A waveguide of width 2 with five bulges

x | 0 | 2 | 4 | 5 | 7 | 9 | 11 | 14 | 15 | 17 | 19 | 21 | 24
ceiling | 2 | 1 | 4 | 2 | 4 | 1 | 4 | 3 | 4 | 1 | 4 | 1 | 2
floor | 0 | 0 | 0 | 0 | 0 | 0 | 0 | 0 | 0 | 0 | 0 | 0 | 0

Two hard walls run straight between these heights, and level beyond them. Bound the eigenvalues λₙ of −∇² below the continuum.

Bounds are rounded outwards (lower ones down, upper ones up), and all levels with the potential V are rounded down. Gaps and percentages come from the printed numbers, and those over 300% keep two significant digits.

The continuum's edge is π²/4 = 2.467401. A cross-section of width w costs at least V = π²/w², so the lowest level of −f″ + Vf is a lower bound. Trial states f(x) times the local transverse ground state instead see W = V + (π²(a² + ab + b²)/3 + (a − b)²/4)/w², where a and b are the floor's and ceiling's slopes. So every level of −f″ + Wf is an upper bound (Born–Huang).

x | w | a, b | Ww²
0 to 2 | 2 to 1 | 0, −1/2 | 13π²/12 + 1/16 = 10.75
2 to 4 | 1 to 4 | 0, 3/2 | 7π²/4 + 9/16 = 17.83
4 to 5 | 4 to 2 | 0, −2 | 7π²/3 + 1 = 24.03
5 to 7 | 2 to 4 | 0, 1 | 4π²/3 + 1/4 = 13.41
7 to 9 | 4 to 1 | 0, −3/2 | 7π²/4 + 9/16 = 17.83
9 to 11 | 1 to 4 | 0, 3/2 | 7π²/4 + 9/16 = 17.83
11 to 14 | 4 to 3 | 0, −1/3 | 28π²/27 + 1/36 = 10.26
14 to 15 | 3 to 4 | 0, 1 | 4π²/3 + 1/4 = 13.41
15 to 17 | 4 to 1 | 0, −3/2 | 7π²/4 + 9/16 = 17.83
17 to 19 | 1 to 4 | 0, 3/2 | 7π²/4 + 9/16 = 17.83
19 to 21 | 4 to 1 | 0, −3/2 | 7π²/4 + 9/16 = 17.83
21 to 24 | 1 to 2 | 0, 1/3 | 28π²/27 + 1/36 = 10.26

At the energy edge − κ², the solution that decays on the left starts with f′/f = κ. By Sturm, a level lies lower exactly if f has a node or ends with f′/f < −κ. In unit steps, integrate with each step's least V at κ = 1.3, and with its largest W at κ = 1. The integration carries unrounded values.

to x | w there | least V | f′/f | largest W | f′/f
1 | 3/2 | 2.467 | 1.300 | 4.780 | 1.792
2 | 1 | 4.386 | 1.884 | 10.755 | 3.044
3 | 5/2 | 1.579 | 1.008 | 17.834 | 4.0
4 | 4 | 0.617 | 0.406 | 2.853 | 1.307
5 | 2 | 0.617 | 0.165 | 6.007 | 2.116
6 | 3 | 1.097 | 0.395 | 3.352 | 1.411
7 | 4 | 0.617 | 0.159 | 1.490 | 0.597
8 | 5/2 | 0.617 | −0.009 | 2.853 | 1.106
9 | 1 | 1.579 | 0.635 | 17.834 | 4.0
10 | 5/2 | 1.579 | 0.846 | 17.834 | 4.0
11 | 4 | 0.617 | 0.357 | 2.853 | 1.307
12 | 11/3 | 0.617 | 0.136 | 0.763 | 0.136
13 | 10/3 | 0.734 | 0.081 | 0.924 | −0.457
14 | 3 | 0.888 | 0.174 | 1.140 | −1.698
15 | 4 | 0.617 | 0.004 | 1.490 | node
16 | 5/2 | 0.617 | −0.165 | 2.853 | –
17 | 1 | 1.579 | 0.546 | 17.834 | –
18 | 5/2 | 1.579 | 0.826 | 17.834 | –
19 | 4 | 0.617 | 0.350 | 2.853 | –
20 | 5/2 | 0.617 | 0.132 | 2.853 | –
21 | 1 | 1.579 | 0.698 | 17.834 | –
22 | 4/3 | 5.552 | 2.157 | 10.263 | –
23 | 5/3 | 3.553 | 1.681 | 5.773 | –
24 | 2 | 2.467 | 1.325 | 3.695 | –

The first ends above −1.3 with no node, so no level is below 0.7774. The second has a node, so λ₁ ≤ 1.468. These and finer steps give these levels, where with V only the first is a bound:

step | levels with V | with W
1 | 0.8442, 0.9383, 1.139, 1.273, 1.415, 1.901, 2.300 | 1.362, 2.4170
1/4 | 0.9698, 1.231, 1.433, 1.551, 1.716, 2.307 | 1.208, 2.015, 2.146
1/32 | 1.007, 1.340, 1.510, 1.675, 1.840, 2.4239 | 1.169, 1.924, 1.993

Cutting off a lead 1.5 widths down with a Robin wall of coefficient κ leaves a tail that costs at least its threshold minus κ². So λₙ is at least the smaller of that and the cut region's n-th level, which finite elements bound by Lehmann–Goerisch. The same functions, with tails that decay at the rate κ, give upper bounds. Binding is the edge minus the upper bound.

n | κ | lower | upper | binding/edge | gap/binding
1 | 1.169 | 1.09850 | 1.09851 | 55.5% | 0.00073%
2 | 0.8891 | 1.67650 | 1.67656 | 32.1% | 0.0076%
3 | 0.8576 | 1.73176 | 1.73177 | 29.8% | 0.0014%
4 | 0.5698 | 2.14264 | 2.14265 | 13.2% | 0.0031%
5 | 0.4276 | 2.28438 | 2.28445 | 7.41% | 0.038%

Neumann cuts at x = 0 and 24 leave level 6 at or above 2.767, so exactly five levels lie below the edge. Of the binding energies of the first five, in steps of 1/32, V gives 107%, 143%, 130%, 244% and 340%, and W gives 95%, 69%, 64%, nothing and nothing. The stepped V also has one spurious level.